5-state Potts model on the checkerboard lattice, with J₁, J₂, J₂′, J₃ and J₄

The infinite checkerboard lattice consists of the integer points (x, y) with x + y odd, with metric R² = x² + y². Only symmetries that also keep the grid of points with x and y both even count. Each site has one of 5 colours s, and H = Σ J δ(sᵢ, sⱼ), counting each pair once, with couplings labelled by symmetry class.

class | R² | example | pairs per site
1 | 2 | (1,0) to (0,1) | 2
2 | 4 | (−1,0) to (1,0) | 1
2′ | 4 | (0,1) to (2,1) | 1
3 | 8 | (−1,0) to (1,2) | 2
4 | 10 | (3,0) to (0,1) | 4

Bound the ground-state energy per site, E₀, for (J₁, J₂, J₂′, J₃, J₄) = (4, 1, −1, 1, −2), (−12, 12, −13, 7, −4), (3, −1, −1, 1, −1), (−8, 1, 4, 3, 1), (−8, 4, 1, 3, 1) and (5, −1, 3, 3, −2).

With spatial averages P = ⟨δ(sᵢ, sⱼ)⟩, the energy per site is E = 2J₁P₁ + J₂P₂ + J₂′P₂′ + 2J₃P₃ + 4J₄P₄. An inequality that holds in every state of a small cluster can be averaged over all the cluster's symmetry images. That makes it a linear constraint on these moments in any configuration, periodic or not. Below, a, b, c, … are the values on a cluster's sites, in order, and brackets give the classes of their pairs. Each step adds a constraint that the last optimum violates, and minimizes E again. The steps were picked from a wider search, with the final certificate known.

For (4, 1, −1, 1, −2), E = 8P₁ + P₂ − P₂′ + 2P₃ − 8P₄. Term by term, E ≥ −9 at the moments (P₁, P₂, P₂′, P₃, P₄) = (0, 0, 1, 0, 1).
On the triangle a (0,−1), b (3,0), c (1,2) [bc in class 3; ab, ac in 4], weights −1, 1, 1 give ⟨Σ N²⟩ = 3 + 2P₃ − 4P₄ ≥ 1, or L₁ = 1 + P₃ − 2P₄ ≥ 0. Here N is the total weight of the sites of one colour, and 5 integers with a given sum have the least Σ N² when as equal as possible. It was −1 at the last optimum; now linear programming gives E ≥ −7 at (0, 0, 1, 1, 1).
On the right triangle a (−2,−1), b (1,0), c (0,1) [bc in 1; ac in 3; ab in 4], weights −1, 1, 1 give ⟨Σ N²⟩ = 3 + 2P₁ − 2P₃ − 2P₄ ≥ 1, or L₂ = 1 + P₁ − P₃ − P₄ ≥ 0. It was −1; now E ≥ −17/3 at (0, 0, 1, 1/3, 2/3).
On (1,0), (−2,1), (0,1) [ac in 1; bc in 2′; ab in 4], weights 1, −1, 1 give ⟨Σ N²⟩ = 3 + 2P₁ − 2P₂′ − 2P₄ ≥ 1, or L₃ = 1 + P₁ − P₂′ − P₄ ≥ 0. It was −2/3; now E ≥ −5 at (0, 0, 1/3, 1/3, 2/3).
On (0,−1), (3,0), (0,1) [ac in 2; ab, bc in 4], weights 1, −1, 1 give ⟨Σ N²⟩ = 3 + 2P₂ − 4P₄ ≥ 1, or L₄ = 1 + P₂ − 2P₄ ≥ 0. It was −1/3; now E ≥ −14/3 at (0, 1/3, 1/3, 1/3, 2/3).
On a (0,−1), b (1,0), c (3,0), d (0,1) [ab, bd in 1; ad, bc in 2; ac, cd in 4], weights 1, 1, −1, 1 give ⟨Σ N²⟩ = 4 + 4P₁ − 4P₄ ≥ 1+1, or L₅ = 1 + 2P₁ − 2P₄ ≥ 0. It was −1/3; now E ≥ −9/2 at (0, 0, 1/2, 0, 1/2).
The certificate is E + 9/2 = 2L₁ + L₃ + L₄ + (1/2)L₅ + 6P₁, in which no term is negative. From above, a search of periodic cells suggests colour 1 at (3,0), (−2,1), (0,1), (3,2); colour 2 at (0,−1), (2,−1), (1,2), (1,4); colour 3 at (1,−2), (1,0), (0,3), (2,3); otherwise colour 4, with periods (4,4), (4,−4) (16-site 2√2×2√2 cell). Per cell 0 of 32, 0 of 16, 8 of 16, 0 of 32 and 32 of 64 pairs are alike, which matches the optimum, so E₀ = −9/2.
Relative to the ordering energy (a uniformly random configuration’s energy minus this one’s), 2/5 + 9/2 = 49/10, the gap went 92%, 51%, 24%, 10%, 3.4%, 0, and dropping one constraint reopens it to 10% (L₃) or 3.4% (L₅). Dropping just L₁ or L₄ costs nothing. For general couplings the multipliers are 2J₃ on L₁, −J₂′ on L₃, J₂ on L₄, (J₂′ − 2J₂ − 4J₃ − 4J₄)/2 on L₅ and 2J₁ + 2J₂ + 4J₃ + 4J₄ on P₁. Varying J₄ alone, the proof holds for −7/2 ≤ J₄ ≤ −7/4. Below −7/2 the structure is beaten by colour 1 where 3x + y ≡ 1, 3 mod 8; otherwise colour 2 (8-site cell), with moments (1/4, 1/2, 1/2, 1/2, 3/4).

For (−12, 12, −13, 7, −4), E = −24P₁ + 12P₂ − 13P₂′ + 14P₃ − 16P₄. With L₁ to L₅, E ≥ −45 at (1, 0, 1, 0, 1/2).
On (0,−1), (1,0), (2,1) [ab, bc in 1; ac in 3], weights 1, −1, 1 give ⟨Σ N²⟩ = 3 − 4P₁ + 2P₃ ≥ 1, or L₆ = 1 − 2P₁ + P₃ ≥ 0. It was −1; now E ≥ −33 at (1/2, 0, 1, 0, 1/2).
The certificate is E + 33 = 2L₁ + 6L₄ + 12L₆ + 6P₂ + 13(1 − P₂′). Take colour 1 at (1,0), (0,1), (2,1), (1,2); otherwise colour 2, with periods (4,0), (0,4) (8-site 2×2 cell). Per cell 8 of 16, 0 of 8, 8 of 8, 0 of 16 and 16 of 32 pairs are alike, which matches the optimum, so E₀ = −33.
Relative to the ordering energy, −27/5 + 33 = 138/5, the gap went 43%, 0, and dropping one constraint reopens it to 22% (L₄) or 43% (L₆). Dropping just L₁ costs nothing. As P₃ = L₁ − L₄ + P₂, and P₃ ≥ 0 always, any configuration within ε of E₀ has 0 ≤ P₃ ≤ (1/2)ε.

For (3, −1, −1, 1, −1), E = 6P₁ − P₂ − P₂′ + 2P₃ − 4P₄. With L₁ to L₆, E ≥ −7/2 at (0, 1, 1/2, 0, 1/2).
On (1,0), (3,0), (0,1) [ac in 1; ab in 2; bc in 4], weights 1, −1, 1 give ⟨Σ N²⟩ = 3 + 2P₁ − 2P₂ − 2P₄ ≥ 1, or L₇ = 1 + P₁ − P₂ − P₄ ≥ 0. It was −1/2; now E ≥ −3 at (0, 1/2, 1/2, 0, 1/2).
The certificate is E + 3 = L₁ + L₃ + L₇ + 4P₁ + P₃. Take colour 1 where y ≡ 0 mod 3; colour 2 for 2; otherwise colour 3 (6-site cell). Per cell 0 of 12, 3 of 6, 3 of 6, 0 of 12 and 12 of 24 pairs are alike, which matches the optimum, so E₀ = −3.
Relative to the ordering energy, 2/5 + 3 = 17/5, the gap went 15%, 0, and dropping one constraint reopens it to 15% (L₃) or 15% (L₇). Dropping just L₁ costs nothing. The simpler choice of colour 1 where x ≡ 1 mod 2; otherwise colour 2 (2-site cell) has moments (0, 1, 1, 1, 0), so the certificate's nonzero terms are L₁ = 2 and P₃ = 1, and it lies 2 + 1 = 3 above the lower bound.

For (−8, 1, 4, 3, 1), E = −16P₁ + P₂ + 4P₂′ + 6P₃ + 4P₄. With L₁ to L₇, E ≥ −10 at (1, 0, 0, 1, 0).
On (1,0), (0,1), (2,1) [ab, ac in 1; bc in 2′], weights −1, 1, 1 give ⟨Σ N²⟩ = 3 − 4P₁ + 2P₂′ ≥ 1, or L₈ = 1 − 2P₁ + P₂′ ≥ 0. It was −1; now E ≥ −8 at (1/2, 0, 0, 0, 0).
On a (−1,0), b (1,0), c (0,1), d (1,2) [ac, bc, cd in 1; ab in 2; bd in 2′; ad in 3], weights 1, 1, −1, 1 give ⟨Σ N²⟩ = 4 − 6P₁ + 2P₂ + 2P₂′ + 2P₃ ≥ 1+1, or L₉ = 1 − 3P₁ + P₂ + P₂′ + P₃ ≥ 0. It was −1/2; now E ≥ −15/2 at (1/2, 1/2, 0, 0, 0).
The certificate is E + 15/2 = 5L₆ + (3/2)L₈ + L₉ + (3/2)P₂′ + 4P₄. Take colour 1 at (0,−1), (−1,0), (1,0), (0,1); colour 2 at (3,0), (0,3), (1,4), (0,5); colour 3 at (2,1), (1,2), (3,2), (2,3); otherwise colour 4, with periods (4,4), (4,−4) (16-site 2√2×2√2 cell). Per cell 16 of 32, 8 of 16, 0 of 16, 0 of 32 and 0 of 64 pairs are alike, which matches the optimum, so E₀ = −15/2.
Relative to the ordering energy, −1/5 + 15/2 = 73/10, the gap went 34%, 6.8%, 0, and dropping one constraint reopens it to 48% (L₆), 21% (L₈) or 6.8% (L₉). For general couplings the multipliers are 2J₃ − J₂ on L₆, (−2J₁ − J₂ − 4J₃)/2 on L₈, J₂ on L₉, (2J₁ − J₂ + 2J₂′ + 4J₃)/2 on P₂′ and 4J₄ on P₄. Varying J₂ alone, the proof holds for 0 ≤ J₂ ≤ 4. Above 4 the structure is beaten by colour 1 at (1,0), (0,1), (2,1), (1,2); colour 2 at (1,−2), (−2,1), (1,4), (0,5); colour 3 at (0,−1), (−1,0), (3,2), (2,3); otherwise colour 4, with periods (4,4), (4,−4) (16-site 2√2×2√2 cell), with moments (1/2, 0, 1/2, 0, 0).

For (−8, 4, 1, 3, 1), E = −16P₁ + 4P₂ + P₂′ + 6P₃ + 4P₄. With L₁ to L₉, E ≥ −9 at (1, 0, 1, 1, 0).
On (−1,0), (1,0), (0,1) [ac, bc in 1; ab in 2], weights 1, 1, −1 give ⟨Σ N²⟩ = 3 − 4P₁ + 2P₂ ≥ 1, or L₁₀ = 1 − 2P₁ + P₂ ≥ 0. It was −1; now E ≥ −15/2 at (1/2, 0, 1/2, 0, 0).
The certificate is E + 15/2 = 5L₆ + L₉ + (3/2)L₁₀ + (3/2)P₂ + 4P₄. Take colour 1 at (1,0), (0,1), (2,1), (1,2); colour 2 at (1,−2), (−2,1), (1,4), (0,5); colour 3 at (0,−1), (−1,0), (3,2), (2,3); otherwise colour 4, with periods (4,4), (4,−4) (16-site 2√2×2√2 cell). Per cell 16 of 32, 0 of 16, 8 of 16, 0 of 32 and 0 of 64 pairs are alike, which matches the optimum, so E₀ = −15/2.
Relative to the ordering energy, −1/5 + 15/2 = 73/10, the gap went 21%, 0, and dropping one constraint reopens it to 48% (L₆), 6.8% (L₉) or 21% (L₁₀). The simpler choice of colour 1 at (1,0), (0,1), (2,1), (1,2); colour 2 at (0,−1), (3,0), (1,4), (0,5); otherwise colour 3, with periods (4,0), (2,6) (12-site cell) has moments (1/2, 0, 3/4, 0, 1/4), so the certificate's nonzero terms are L₉ = 1/4 and P₄ = 1/4, and it lies 1/4 + 4·(1/4) = 5/4 above the lower bound.

For (5, −1, 3, 3, −2), E = 10P₁ − P₂ + 3P₂′ + 6P₃ − 8P₄. With L₁ to L₁₀, E ≥ −9/2 at (0, 1/2, 0, 0, 1/2).
The certificate is E + 9/2 = (7/2)L₁ + L₇ + 9P₁ + 3P₂′ + (5/2)P₃. Take colour 1 at (1,−2), (0,1), (3,2), (0,3); colour 2 at (1,0), (3,0), (−2,1), (2,3); colour 3 at (2,−1), (−1,0), (2,1), (1,4); otherwise colour 4, with periods (4,4), (4,−4) (16-site 2√2×2√2 cell). Per cell 0 of 32, 8 of 16, 0 of 16, 0 of 32 and 32 of 64 pairs are alike, which matches the optimum, so E₀ = −9/2.
Relative to the ordering energy, 2 + 9/2 = 13/2, dropping one constraint reopens the gap to 7.7% (L₇). Dropping just L₁ costs nothing. For general couplings the multipliers are (J₂ − 4J₄)/2 on L₁, −J₂ on L₇, 2J₁ + J₂ on P₁, J₂′ on P₂′ and (4J₃ + 4J₄ − J₂)/2 on P₃. Varying J₂′ alone, the proof holds for J₂′ ≥ 0. Below 0 the structure is beaten by colour 1 where y ≡ 0 mod 3; colour 2 for 2; otherwise colour 3 (6-site cell), with moments (0, 1/2, 1/2, 0, 1/2).

The searches whose results were kept took under 0.01 s, with candidate clusters and inequalities already listed.